Cutting a C₂₁H₁₅ anion with four hexagons into fragments: lower bounds in the Hubbard model

The neutral parent is C₂₁H₁₅, with the SMILES [CH2]c1c2ccccc2cc2c1ccc1c(C=C)cccc12. Its 21 carbons, numbered in that order, have one π orbital each, and the 24 bonds are 1–2–…–17, 18–19–20–21, 2–11, 3–8, 10–21, 14–21 and 15–18. The Hamiltonian is H = −t Σ hᵢⱼ + U Σ nᵢ↑nᵢ↓, where hᵢⱼ = Σσ (c†ᵢσ cⱼσ + h.c.) hops along a bond. Here t = 1 and U = 6, so energies are in units of t.

We bound E₀, the lowest energy of this finite lattice model with 22 π electrons, using interacting pieces of at most six atoms.

Bounds are rounded outwards (lower ones down, upper ones up, after a tiny safety margin that can shift even round values). Gaps and percentages come from the printed numbers.

From above, the best determinant found, which breaks spin symmetry with |n↑ − n↓| up to 0.94, gives −2.671 and a matrix-product state of bond dimension 300 gives E₀ ≤ −5.488, with a hopping energy of −19.1. For a lower bound, put xᵢ = nᵢ − 1 and qᵢ = xᵢ²/2. Since Σxᵢ = 1, the on-site terms equal 6Σqᵢ + 3, and any multiple μ(Σxᵢ − 1) can be subtracted. If H is cut into pieces, E₀ is at least the sum of their lowest eigenvalues, each taken over all electron numbers N and spins S (Anderson's bound).

Start with the bonds. Each term is shared equally among those of the 24 pieces that contain it. Here μ = 3, which leaves a constant of 6. Like pieces share a row.

piece | how many | N, S | energy ≥
−h₁₂ + 6q₁ + 2q₂ − 3x₁ − x₂ | 1 | 3, 1/2 | −1.001
−h₂₃ + 2(q₂ + q₃) − (x₂ + x₃) | 7 | 2, 0 | −1.237
−h₃₄ + 2q₃ + 3q₄ − x₃ − (3/2)x₄ | 9 | 2, 0 | −1.125
−h₄₅ + 3(q₄ + q₅) − (3/2)(x₄ + x₅) | 6 | 2, 0 or 3, 1/2 | −1.001
−h₁₆,₁₇ + 3q₁₆ + 6q₁₇ − (3/2)x₁₆ − 3x₁₇ | 1 | 3, 1/2 | −1.001

So E₀ ≥ 6 − 1.001 − 7×1.237 − 9×1.125 − 6×1.001 − 1.001 = −20.792. The pieces' ground states disagree: ⟨q₁₆⟩ is 0.122 in {15, 16} but 0.250 in {16, 17} (the trial state has 0.062). Moving a little of a term to the piece where it contributes the higher energy raises the sum.

The next table tunes the shares, then adds a free-electron piece that spans the whole graph (its minimum is −Σ|one-electron levels|), and then lets overlapping pieces trade terms Sᵢ·Sⱼ, xᵢxⱼ and longer hops that cancel in the sum. Each entry has its own tuned μ. A piece that lies inside a larger one is dropped. A linking piece is a bond that those rings miss, with its neighbours if that makes at most six.

pieces | how many | atoms in each | equal | tuned | free piece | trades | gap/hopping energy | seconds
bonds | 24 | 2 | −20.75 | −20.50 | −16.07 | −16.07 | 55% | 6.6
stars (an atom and its neighbours) | 19 | 3–4 | −10.20 | −8.58 | −8.58 | −8.50 | 16% | 10
connected triples | 35 | 3 | −12.25 | −10.88 | −10.85 | −10.65 | 27% | 20
hexagons with linking pieces | 6 | 4–6 | −8.45 | −7.91 | −7.91 | −7.78 | 12% | 26
connected sets of four | 60 | 4 | −11.91 | −8.17 | −8.17 | −7.94 | 13% | 210
bonds with all their neighbours | 22 | 4–6 | −9.87 | −7.60 | −7.60 | −7.33 | 9.6% | 130

For the bonds with all their neighbours, the three steps remove 52%, 0% and 6% of the equal shares' gap.

Here is a whole certificate on the hexagons with linking pieces, with the shares from the column “tuned” rounded. Here μ = 1.8, which leaves a constant of 4.8. A piece's slack is its mean in the trial state less its bound.

piece | copies | N, S | energy ≥ | slack
−h₁₂ − 0.8(h₂₃ + h₂,₁₁) + 6q₁ + 5.3q₂ + 1.4(q₃ + q₁₁) − 1.8x₁ − 1.4x₂ − 0.4(x₃ + x₁₁) | 1 | 4, 1 | −1.367 | 0.331
−0.2(h₂₃ + h₂,₁₁) − 0.3(h₃₈ + h₁₀,₁₁) − (h₈₉ + h₉,₁₀) + 0.7q₂ + q₃ + q₁₁ + 2.6q₈ + 6q₉ + 2.4q₁₀ − 0.4x₂ − 0.3(x₃ + x₁₁) − 0.7x₈ − 1.8x₉ − 0.6x₁₀ | 1 | 7, 1/2 | −1.815 | 0.507
−(h₃₄ + h₄₅ + h₅₆ + h₆₇ + h₇₈) − 0.7h₃₈ + 3.6q₃ + 6(q₄ + q₅ + q₆ + q₇) + 3.4q₈ − 1.1(x₃ + x₈) − 1.8(x₄ + x₅ + x₆ + x₇) | 1 | 6, 0 | −2.801 | 0.280
−0.7h₁₀,₁₁ − (h₁₀,₂₁ + h₁₁,₁₂ + h₁₂,₁₃ + h₁₃,₁₄) − 0.6h₁₄,₂₁ + 3.6(q₁₀ + q₁₁) + 6(q₁₂ + q₁₃) + 3q₁₄ + 3.5q₂₁ − 1.2x₁₀ − 1.1(x₁₁ + x₁₄) − 1.8(x₁₂ + x₁₃) − x₂₁ | 1 | 6, 0 | −2.969 | 0.744
−0.6h₁₄,₁₅ − (h₁₅,₁₆ + h₁₆,₁₇) − 0.4h₁₅,₁₈ + 1.1q₁₄ + 4q₁₅ + 6(q₁₆ + q₁₇) + 0.9q₁₈ − 0.3x₁₄ − x₁₅ − 1.8(x₁₆ + x₁₇) − 0.2x₁₈ | 1 | 5, 1/2 | −1.534 | 0.256
−0.4(h₁₄,₁₅ + h₁₄,₂₁) − 0.6h₁₅,₁₈ − (h₁₈,₁₉ + h₁₉,₂₀ + h₂₀,₂₁) + 1.9q₁₄ + 2q₁₅ + 5.1q₁₈ + 6(q₁₉ + q₂₀) + 2.5q₂₁ − 0.4x₁₄ − 0.8(x₁₅ + x₂₁) − 1.6x₁₈ − 1.8(x₁₉ + x₂₀) | 1 | 7, 1/2 | −2.287 | 0.366

So E₀ ≥ 4.8 − 1.367 − 1.815 − 2.801 − 2.969 − 1.534 − 2.287 = −7.973. The slacks add up to 2.484, which is this certificate's gap up to rounding, and 30% of that lies in the piece on {10, 11, 12, 13, 14, 21}. The best entry in the table of all the cuts gives −7.33 ≤ E₀ ≤ −5.488.